Proving the ground-state spin of a linear trimer of e_g ions with eight electrons as the crystal field varies

The cluster has six orbitals and eight electrons, with model parameters in eV:
- ions A, B and C: orbitals z² and x²−y² at ε = 0, with z² raised by 1; U = 4, J = 0.8
Each atom has Σ εᵢnᵢ + U Σ nᵢ↑nᵢ↓, plus Kanamori's (U − 5J/2)nᵢnⱼ − 2J Sᵢ·Sⱼ + J(c†ᵢ↑c†ᵢ↓cⱼ↓cⱼ↑ + h.c.) for each pair of its orbitals. The hopping −t Σσ (c†ᵢσ cⱼσ + h.c.) has t = 0.2 for A(z²)–B(z²) and B(z²)–C(z²); t = 0.1 for A(x²−y²)–B(x²−y²) and B(x²−y²)–C(x²−y²).

Let H(λ) be this Hamiltonian with λ eV added to the levels of A(z²), B(z²) and C(z²). E(S) is the finite model's lowest energy with eight electrons and total spin S. Which spin is lowest at each point of 0.5 ≤ λ ≤ 2?

Lower bounds are rounded down, intervals where the spin is proved are rounded inwards, and those that contain a crossing outwards. Percentages come from the printed intervals.

Values on a grid prove nothing in between, but each E is a minimum of functions linear in λ, and so is concave. It therefore lies above the chord through any two lower bounds, between their points, and below the straight line ⟨H(λ)⟩ of any one trial state, whose slope is that state's occupation of the raised orbitals. The lower bounds below come from verified Cholesky factorizations (the numbers of multiplets are 105 for S = 0 and 105 for S = 1; 0.2 s in all), and the lines from the lowest state at each point, rounded upwards.

λ | E(0) ≥ | line above E(0) | E(1) ≥ | line above E(1) | other spins ≥
0.5 | 21.9676 | 20.4674 + 3.0008λ | 21.9416 | 20.4414 + 3.0006λ | 21.9585
1 | 23.4680 | 20.4675 + 3.0006λ | 23.4418 | 20.4415 + 3.0005λ | 23.4585
1.1 | 23.7484 | 21.4837 + 2.059λ | 23.7419 | 20.4416 + 3.0004λ | 23.7585
1.11 | 23.7690 | 21.4842 + 2.0585λ | 23.7719 | 20.4416 + 3.0004λ | 23.7885
1.2 | 23.9541 | 21.489 + 2.0544λ | 23.9838 | 21.5187 + 2.0544λ | 24.0585
1.5 | 24.5687 | 21.5037 + 2.0434λ | 24.5983 | 21.5335 + 2.0433λ | 24.9585
2 | 25.5870 | 21.5248 + 2.0312λ | 25.6167 | 21.5545 + 2.0312λ | 26.4585

The lines above E(0) from λ = 1.5 and 2 meet at λ ≈ 1.72951, at a height of 25.0378. The nearest rival chord, under E(1), is at 25.0658 there and clears both ends too, so S = 0 on that whole interval. Between λ = 1.1 and 1.11, the chord under E(0) minus the line 20.4416 + 3.0004λ above E(1) goes from 0.00636 to −0.003044, which gives S = 1 from 1.1 up to 1.10676. The points were chosen one at a time, each near the middle of a long stretch that was still open. Using every interval's chords and the lines from its two ends, they decide this much:

point added | proved | share of the range left open
0.5 and 2 | S = 1 on (0.5, 0.54); S = 0 on (1.93, 2) | 93%
1 | S = 1 on (0.5, 1.02); S = 0 on (1.8, 2) | 52%
1.5 | S = 1 on (0.5, 1.03); S = 0 on (1.4, 2) | 25%
1.2 | S = 1 on (0.5, 1.04); S = 0 on (1.16, 2) | 8.0%
1.1 | S = 1 on (0.5, 1.106); S = 0 on (1.119, 2) | 0.87%
1.11 | S = 1 on (0.5, 1.10676); S = 0 on (1.10707, 2) | 0.021%

The triplet and the singlet cross somewhere in 1.10676 ≤ λ ≤ 1.10707. At λ = 1.11 their lines' slopes are 3.0004 and 2.0585, so raising λ favours the singlet.